A one-dimensional mixture of three Bose gases with contact repulsion

Spinless particles fill an infinite line, with ħ = 1, total density 1 and pair potentials λc δ(x − x′). We bound the ground-state energy per particle, E, at λ = 0.02, 0.1, 1 and 10.

Species | Density | Mass | c with A | c with B | c with C
A (boson) | 0.2 | 1 | 3 | 5 | 0
B (boson) | 0.2 | 1 | 5 | 8 | 5
C (boson) | 0.6 | 1 | 0 | 5 | 3

Bounds on E and e(γ) are rounded outwards (lower ones down, upper ones up). Gaps come from the printed numbers.

A Lieb–Liniger gas of density n, inverse mass μ and coupling g has the energy density μn³e(γ)/2, with γ = g/(μn). Here e rises from γ at weak coupling to π²/3, and is enclosed from its integral equation, at the unrounded γ. The lowest state of any symmetry is bosonic, so this is a lower bound for any set of species that share μ and g. Split H into such pieces, where the μ's of those that hold a species add to at most its 1/mass, and the g's of those that hold a pair to at most its λc. The pieces' energies add to a lower bound.

λ | Piece | n | μ | g | γ | e(γ) ≥ | Energy
0.02 | AB | 0.4 | 0.29 | 0.06 | 0.517 | 0.3765 | 0.003494
0.02 | BC | 0.8 | 0.63 | 0.06 | 0.119 | 0.1025 | 0.016531
0.02 | B | 0.2 | 0.08 | 0.04 | 2.50 | 1.211 | 0.000388
So E ≥ 0.02041. Unused coupling: AB 0.04, BC 0.04.
0.1 | AB | 0.4 | 0.27 | 0.3 | 2.78 | 1.292 | 0.01116
0.1 | BC | 0.8 | 0.73 | 0.3 | 0.514 | 0.3743 | 0.06995
So E ≥ 0.0811. Unused coupling: AB 0.2, BB 0.2, BC 0.2.
1 | BC | 0.8 | 1 | 3 | 3.75 | 1.531 | 0.3919
1 | A | 0.2 | 1 | 3 | 15.0 | 2.571 | 0.0103
So E ≥ 0.402. Unused coupling: AB 5, BB 5, BC 2.
10 | BC | 0.8 | 1 | 30 | 37.5 | 2.966 | 0.75930
10 | A | 0.2 | 1 | 30 | 150 | 3.203 | 0.01281
So E ≥ 0.7721. Unused coupling: AB 50, BB 50, BC 20.

From above, a group of species shares one Lieb–Liniger wavefunction, with μ averaged over its particles and g over its pairs. Groups that overlap are independent, and add the mean field λc n n′ for each two of their species. Separate domains divide the line; n is then the density inside one, and its energy is weighted by its share.

λ | Group | Domain (share) | n | μ | g | γ | e(γ) ≤ | Energy
0.02 | A | 1 (0.67) | 20/67 | 1 | 0.06 | 0.201 | 0.1654 | 0.001474
0.02 | C | 1 (0.67) | 60/67 | 1 | 0.06 | 0.0670 | 0.05994 | 0.014421
0.02 | B | 2 (0.33) | 20/33 | 1 | 0.16 | 0.264 | 0.2110 | 0.007750
So E ≤ 0.02365.
0.1 | A | 1 (0.67) | 20/67 | 1 | 0.3 | 1.01 | 0.6417 | 0.00572
0.1 | C | 1 (0.67) | 60/67 | 1 | 0.3 | 0.335 | 0.2600 | 0.06255
0.1 | B | 2 (0.33) | 20/33 | 1 | 0.8 | 1.32 | 0.7867 | 0.02890
So E ≤ 0.0972.
1 | A | 1 (0.71) | 20/71 | 1 | 3 | 10.7 | 2.3548 | 0.0187
1 | C | 1 (0.71) | 60/71 | 1 | 3 | 3.55 | 1.4869 | 0.3186
1 | B | 2 (0.29) | 20/29 | 1 | 8 | 11.6 | 2.4125 | 0.1147
So E ≤ 0.452.
10 | A | 1 (0.75) | 4/15 | 1 | 30 | 113 | 3.1760 | 0.02258
10 | C | 1 (0.75) | 0.8 | 1 | 30 | 37.5 | 2.9662 | 0.56951
10 | B | 2 (0.25) | 0.8 | 1 | 80 | 100 | 3.1622 | 0.20238
So E ≤ 0.7945.

Method | λ = 0.02 | λ = 0.1 | λ = 1 | λ = 10
E ≥, pieces of one species (0.1 s per λ) | 0.01251 | 0.0493 | 0.213 | 0.3543
E ≥, pieces of up to two species (0.04 s) | 0.02041 | 0.0811 | 0.402 | 0.7721
E ≥, pieces of up to three species (0.04 s) | 0.02041 | 0.0811 | 0.402 | 0.7721
E ≤, all independent | 0.02852 | 0.1294 | 1.014 | 8.3544
E ≤, one group | 0.02802 | 0.1222 | 0.692 | 1.4536
E ≤, all apart | 0.03343 | 0.1418 | 0.740 | 1.4699
E ≤, best grouping | 0.02365 | 0.0972 | 0.452 | 0.7945
best gap/upper bound | 14% | 17% | 11% | 2.8%